Consistent marginals for a spin-½ chain with XX, XZ, ZX and Z terms

Each site n ∈ ℤ has a spin ½, with Pauli matrices Xₙ, Yₙ, Zₙ, and

H = Σₙ [XₙXₙ₊₁ − 0.5 (XₙZₙ₊₁ + ZₙXₙ₊₁) + 2 Zₙ].

Bound the ground-state energy per site, e, by requiring a cluster's density matrix to look translation invariant.

Gaps and percentages come from the printed, rounded numbers, unless stated otherwise.

On sites 1, 2, 3, sharing each term equally among its copies gives

K = (1/2) (X₁X₂ + X₂X₃) − (1/4) (X₁Z₂ + X₂Z₃ + Z₁X₂ + Z₂X₃) + (2/3) (Z₁ + Z₂ + Z₃),

whose translates add up to H. The lowest of the 8 levels of K is −2.38975. So e ≥ −2.3898 (bounds are verified and rounded outwards). Averaged over translations, the true state has the same reduced density matrix (marginal) on sites 1, 2 and on 2, 3, and minimizing ⟨K⟩ under that condition raises the bound to −2.3232. To see what matters, each row below requires one more operator to have the same mean on all its copies in the cluster. Each was picked for its gain and simplicity, from up to 13 tried at that step.

operator | copies' means in the previous optimal density matrix | e ≥ | part of the full gain so far
Zₙ | −0.91, −0.70, −0.91 | −2.3423 | 71%
Xₙ | −0.33, −0.14, −0.33 | −2.3232 | 100%

The multipliers of these conditions add terms that cancel between translates. Rounded, they give the certificate

K′ = 0.5 X₁X₂ + 0.5 X₂X₃ − 0.25 X₁Z₂ − 0.25 X₂Z₃ − 0.25 Z₁X₂ − 0.25 Z₂X₃ + 0.18 Z₁ + 1.64 Z₂ + 0.18 Z₃ − 0.08 X₁ + 0.16 X₂ − 0.08 X₃.

The lowest of the 8 levels of K′ is −2.3240. So e ≥ −2.3240. The last row's −2.3232 uses the multipliers before rounding, in a separate certificate.

On sites 1…4, equal shares give −2.3458, and equal marginals on 1, 2, 3 and on 2, 3, 4 give −2.2966.

operator | copies' means in the previous optimal density matrix | e ≥ | part of the full gain so far | lost if only this row is dropped (from unrounded values)
Zₙ | −0.91, −0.82, −0.82, −0.91 | −2.3220 | 48% | 90%
XₙZₙ₊₁ | 0.39, 0.25, 0.32 | −2.3098 | 73% | 18%
ZₙXₙ₊₁ | 0.33, 0.24, 0.38 | −2.3007 | 92% | 18%
XₙXₙ₊₁ | −0.285, −0.221, −0.285 | −2.2966 | 100% | 8%

Rounded, the multipliers of these conditions give

K″ = 0.25 X₁X₂ + 0.5 X₂X₃ + 0.25 X₃X₄ − 0.05 X₁Z₂ − 0.3 X₂Z₃ − 0.15 X₃Z₄ − 0.15 Z₁X₂ − 0.3 Z₂X₃ − 0.05 Z₃X₄ + 0.05 Z₁ + 0.95 Z₂ + 0.95 Z₃ + 0.05 Z₄.

The lowest of the 16 levels of K″ is −2.2993. So e ≥ −2.2993. The last row's −2.2966 uses the multipliers before rounding, in a separate certificate.

Matrix-product states of bond dimension χ give e ≤ −2.28376 (χ = 2) and −2.28386 (χ = 4 to 32). The best product state found has −2.11803, so the correlation energy is about 0.16583. The table's three lower bounds impose no condition, equal means for the terms of H, and equal marginals. The gap from the third to −2.28386 is given relative to the correlation energy.

cluster | states | no condition | terms of H | marginals | gap | time
1, 2 | 4 | −2.450 | −2.450 | −2.450 | 100% | 0.3 s
1, 2, 3 | 8 | −2.3898 | −2.328 | −2.3232 | 24% | 0.01 s
1…4 | 16 | −2.3458 | −2.2966 | −2.2966 | 7.7% | 0.02 s
1…5 | 32 | −2.335 | −2.28871 | −2.2881 | 2.6% | 0.02 s
1…6 | 64 | −2.323 | −2.2859 | −2.2858 | 1.2% | 0.1 s
1…7 | 128 | −2.318 | −2.28482 | −2.28450 | 0.39% | 2 s

Hence −2.28450 ≤ e ≤ −2.28386. The lower bound comes from the marginals on sites 1…7, by a separate certificate that is not printed. On sites 1…7, operators outside H close 33% of the gap left at −2.28482.

uncertified mean | optimum on 3 spins | on 7 | trial state
XₙXₙ₊₁ | −0.294 | −0.216 | −0.212
XₙZₙ₊₁ | 0.317 | 0.295 | 0.295
ZₙXₙ₊₁ | 0.317 | 0.295 | 0.295
Zₙ | −0.856 | −0.887 | −0.888
Xₙ | −0.230 | −0.230 | −0.230

The optimum has entropy under 0.01 bits on sites 1, 2, 3 but 0.31 on 1, 2, a drop that no translation-invariant state can have. On 1…7 the drop is 0.17 bits.

With coefficient g on O = Zₙ, equal marginals within sites 1…6 and freshly optimized trial states with χ ≤ 16 give:

g | e ≥ | e ≤ | product state | gap | ⟨O⟩ at the optimum | in the trial state
0.5 | −1.2813 | −1.2757 | −1.2608 | 38% | −0.270 | −0.245
1 | −1.501 | −1.481 | −1.425 | 36% | −0.605 | −0.632
2 | −2.2858 | −2.28386 | −2.11803 | 1.2% | −0.884 | −0.888
3 | −3.20490 | −3.20461 | −3.09581 | 0.27% | −0.943 | −0.943
4 | −4.160529 | −4.160462 | −4.080811 | 0.084% | −0.965 | −0.965